Bounds on the lowest ²B₂u and ⁴B₁g levels of He₄H₂⁷⁺ (2 × 3 ladder, R = 1.25 bohr)

Three electrons move in the continuum around fixed nuclei: He(1), H(1) and He(2) are one row of a square grid of spacing R, and He(3), H(2) and He(4) lie beside them in that order, where R = 1.25. In atomic units Ĥ = h₁ + h₂ + h₃ + 1/r₁₂ + 1/r₁₃ + 1/r₂₃, with h = −∇²/2 − 2/r_He(1) − 1/r_H(1) − 2/r_He(2) − 2/r_He(3) − 1/r_H(2) − 2/r_He(4). Energies omit the nuclear repulsion, 1/1.25 + 4·2/1.25 + 2·4/1.25 + 4·2/1.7678 + 2·4/2.5 + 2·4/2.7951 ≈ 24.188. The point group is D2h, with He(1) at (−0.63, −1.25, 0) and H(1) at (−0.63, 0, 0) and the others placed by symmetry. In each of the sectors ²B₂u (transforming like y) and ⁴B₁g (transforming like xy), the levels are E₀ ≤ E₁ ≤ …, with each multiplet counted once. Enclose E₀.

Bounds are rounded outwards (lower ones and ρ down, upper ones up). Percentage gaps come from the printed numbers.

The simplest bound unites the centres. With the hydrogen-like g_A = −∇²/2 − 10/r_A, h = (1/5)g_He(1) + (1/10)g_H(1) + (1/5)g_He(2) + (1/5)g_He(3) + (1/10)g_H(2) + (1/5)g_He(4), so dropping the repulsion and filling each g's shells gives at least −112.5 for doublets (1s² 2s) and −75 for quartets (1s 2s 2p). The states of h below −2.17 are counted by the eigenvalues above 1 of its Birman–Schwinger kernel. Expanding that in 1710 Sturmians, with a bound on the rest, shows that eigenvalue number 31 is at most 0.978, so there are only 30: 8×ag + 5×b₂u + 5×b₃u + 3×b₁g + 4×b₁u + 2×b₃g + 2×b₂g + au. Gaussian orbitals |i⟩ approximate those, and b₂u + ag more allow for correlation. Bounds on their residuals prove h ≥ Σ eᵢ|i⟩⟨i| − 2.17(1 − P), where P projects on all 32. These are the main ones used below, with their radius about the centre of charge, their mean inverse distance from each kind of centre (which shows where they sit) and their e:

orbital | √⟨r²⟩ | ⟨1/r_He(1)⟩ | ⟨1/r_H(1)⟩ | e
1ag | 1.20 | 0.87 | 0.99 | −7.344
1b₂u | 1.42 | 0.97 | 0.74 | −6.882
1b₃u | 1.40 | 0.86 | 0.91 | −5.958
1b₁g | 1.55 | 0.98 | 0.69 | −5.548
2ag | 1.4 | 0.82 | 1.03 | −5.492
1b₁u | 1.4 | 0.61 | 0.77 | −4.724
2b₃u | 1.5 | 0.78 | 0.97 | −4.171

Without repulsion a configuration has its bare energy, the sum of its e. Bazley's projection restores part of the repulsion: by Cauchy–Schwarz, 1/r₁₂ is at least the operator that is (Q r₁₂ Q)⁻¹ on a set Q of orbital pairs and 0 elsewhere. One use of it is to split Ĥ into pairs, as half the sum of hᵢ + hⱼ + 2/rᵢⱼ. Each term is then above −13.271 (³B₂u) as a triplet and −13.394 (¹Ag) as a singlet. That gives (3/4)(−13.271 − 13.394) ≥ −19.999 for doublets, which have on average 3/2 pairs of each kind, and (3/2)(−13.271) ≥ −19.907 for quartets, whose three pairs are all triplets. With the three projected repulsions kept together, a state with an electron outside P is only known to lie above the other two electrons' bound plus that electron's −2.17. That is a ceiling on the bounds, at −13.974 − 2.17 = −16.144 for doublets and −13.738 − 2.17 = −15.908 for quartets. With all pairs in Q, the sectors with the lowest bounds are:

sector | lowest configuration | bare | configurations | E₀ ≥
²B₂u | (1ag)² 1b₂u | −7.344 − 7.344 − 6.882 = −21.570 | 1500 | −19.601
²Ag | 1ag (1b₂u)² | −7.344 − 6.882 − 6.882 = −21.108 | 1543 | −19.186
²B₃u | (1ag)² 1b₃u | −7.344 − 7.344 − 5.958 = −20.646 | 1455 | −18.716
²B₁g | (1ag)² 1b₁g | −7.344 − 7.344 − 5.548 = −20.236 | 1413 | −18.462
²B₁u | (1ag)² 1b₁u | −7.344 − 7.344 − 4.724 = −19.412 | 1310 | −17.512
⁴B₁g | 1ag 1b₂u 1b₃u | −7.344 − 6.882 − 5.958 = −20.184 | 660 | −18.543
⁴B₃u | 1ag 1b₂u 1b₁g | −7.344 − 6.882 − 5.548 = −19.774 | 650 | −18.163
⁴B₂u | 1ag 1b₂u 2ag | −7.344 − 6.882 − 5.492 = −19.718 | 657 | −18.031
⁴B₃g | 1ag 1b₂u 1b₁u | −7.344 − 6.882 − 4.724 = −18.950 | 603 | −17.318
⁴Ag | 1b₂u 1b₃u 1b₁g | −6.882 − 5.958 − 5.548 = −18.388 | 632 | −16.826

The next bare energies in ²B₂u are 1ag 1b₂u 2ag at −19.718, 1ag 1b₃u 1b₁g at −18.850 and 1b₂u (1b₃u)² at −18.798. The next bare energies in ⁴B₁g are 1ag 1b₂u 2b₃u at −18.397, 1ag 1b₁g 2ag at −18.384 and 1b₂u 1b₃u 2ag at −18.332. With Q limited to pairs of the lowest orbitals (43 s in all), the ceiling and the first two levels' bounds are:

orbitals | ²B₂u ceiling | E₀ ≥ | E₁ ≥ | ⁴B₁g ceiling | E₀ ≥ | E₁ ≥
2 | −16.192 | −19.750 | −19.265 | −15.942 | −19.731 | −18.386
3 | −16.183 | −19.738 | −19.265 | −15.942 | −18.673 | −18.386
4 | −16.180 | −19.717 | −19.263 | −15.940 | −18.631 | −17.942
6 | −16.163 | −19.666 | −17.918 | −15.919 | −18.599 | −17.921
9 | −16.154 | −19.647 | −17.891 | −15.916 | −18.579 | −16.948
13 | −16.151 | −19.624 | −17.819 | −15.911 | −18.563 | −16.943
30 | −16.146 | −19.606 | −17.776 | −15.909 | −18.547 | −16.760
31 | −16.145 | −19.604 | −17.760 | −15.908 | −18.546 | −16.759
32 | −16.144 | −19.601 | −17.759 | −15.908 | −18.543 | −16.758

For a normalized ψ of K symmetrized correlated Gaussians, λ = ⟨Ĥ⟩ is an upper bound and r = (Ĥ − λ)ψ is the residual. If λ < ρ ≤ E₁, then (Ĥ − E₀)(Ĥ − ρ) ≥ 0, which gives Temple's E₀ ≥ λ − ‖r‖²/(ρ − λ). Even with half its kinetic energy, h is certified to stay above −10.7. So with T the electrons' kinetic energy and any s > 0, Ĥ + c ≥ (T + s)/2 for c = 32.1 + s/2. Dividing the product by Ĥ + c discounts the residual's short wavelengths, and gives the weighted bound E₀ ≥ λ − μ(ρ + c)/(ρ − λ) for a certified μ ≥ 2⟨r|(T + s)⁻¹|r⟩. Both norms are rounded up far enough to cover the rounding of λ.

²B₂u has ρ = −17.759, s = 5 and c = 34.6:

K | λ | ‖r‖² | μ | Temple's bound | weighted bound | seconds
1 | −18.691 | 12.6 | 0.875 | −32.3 | −34.503 | 0.2
2 | −19.102 | 12.3 | 0.536 | −28.27 | −25.824 | 0.5
4 | −19.305 | 10.3 | 0.292 | −25.97 | −22.486 | 1
8 | −19.420 | 8.39 | 0.160 | −24.48 | −21.043 | 2.3
16 | −19.476 | 5.32 | 0.0773 | −22.58 | −20.235 | 6.1
32 | −19.505 | 4.15 | 0.0297 | −21.89 | −19.792 | 19
64 | −19.516 | 2.43 | 0.0111 | −20.90 | −19.623 | 76

In the last row ρ − λ = 1.757, so the weighted bound subtracts 0.0111·16.841/1.757 ≤ 0.107.

⁴B₁g has ρ = −16.758, s = 5 and c = 34.6:

K | λ | ‖r‖² | μ | Temple's bound | weighted bound | seconds
1 | −17.749 | 14.0 | 0.843 | −31.9 | −32.927 | 0.2
2 | −18.090 | 14.0 | 0.554 | −28.7 | −25.511 | 0.4
4 | −18.307 | 10.8 | 0.269 | −25.28 | −21.406 | 0.8
8 | −18.411 | 8.84 | 0.146 | −23.76 | −19.987 | 2.2
16 | −18.470 | 5.96 | 0.0608 | −21.96 | −19.104 | 6.2
32 | −18.493 | 4.26 | 0.0247 | −20.95 | −18.748 | 22
64 | −18.5030 | 2.34 | 0.00715 | −19.85 | −18.5762 | 84

In the last row ρ − λ = 1.7450, so the weighted bound subtracts 0.00715·17.842/1.7450 ≤ 0.0732.

Here are the lower bounds together. In brackets is each one's gap to the best upper bound, relative to the ionization energy (the ion's ground energy, from a separate trial function, less this level's upper bound: −13.950 + 19.516 = 5.566 for ²B₂u) and the mean electron repulsion (1.622 for ⁴B₁g).

method | ²B₂u | ⁴B₁g
united centres | −112.5 (1671%) | −75 (3483%)
bare | −21.570 (37%) | −20.184 (104%)
pairs | −19.999 (8.7%) | −19.907 (87%)
Bazley, 32 orbitals | −19.601 (1.5%) | −18.543 (2.5%)
Temple | −20.90 (25%) | −19.85 (83%)
weighted | −19.623 (1.9%) | −18.5762 (4.5%)
E₀ ∈ | [−19.601, −19.516] | [−18.543, −18.5030]

⁴B₁g − ²B₂u is in [0.973, 1.0980], and the first row whose bound on ⁴B₁g proves that order is "Bazley, 32 orbitals". Adding at least 24.187 for the centres puts ²B₂u above 4.586, at least 10.586 above separated ground-state He⁺ + He⁺ + He⁺ + He²⁺ + H⁺ + H⁺ (−2 − 2 − 2 = −6). Adding at least 24.187 for the centres puts ⁴B₁g above 5.644, at least 11.644 above separated ground-state He⁺ + He⁺ + He⁺ + He²⁺ + H⁺ + H⁺. The lowest doublet is ²B₂u, as the same methods give ²Ag ≥ −19.186, ²B₃u ≥ −18.716, ²B₁g ≥ −18.462 and at least −17.512 in every other sector. The lowest quartet is ⁴B₁g, as the same methods give ⁴B₃u ≥ −18.163, ⁴B₂u ≥ −18.031, ⁴B₃g ≥ −17.318 and at least −16.826 in every other sector. The last trial functions have these means, which are not bounds (Σ runs over the electrons or their pairs, and equivalent centres are averaged):

state | kinetic energy | r₁₂ | Σ1/rᵢⱼ | Σ1/r_He(1) | Σ1/r_H(1)
²B₂u | 5.386 | 1.95 | 1.931 | 2.706 | 2.591
⁴B₁g | 6.537 | 2.10 | 1.622 | 2.705 | 2.513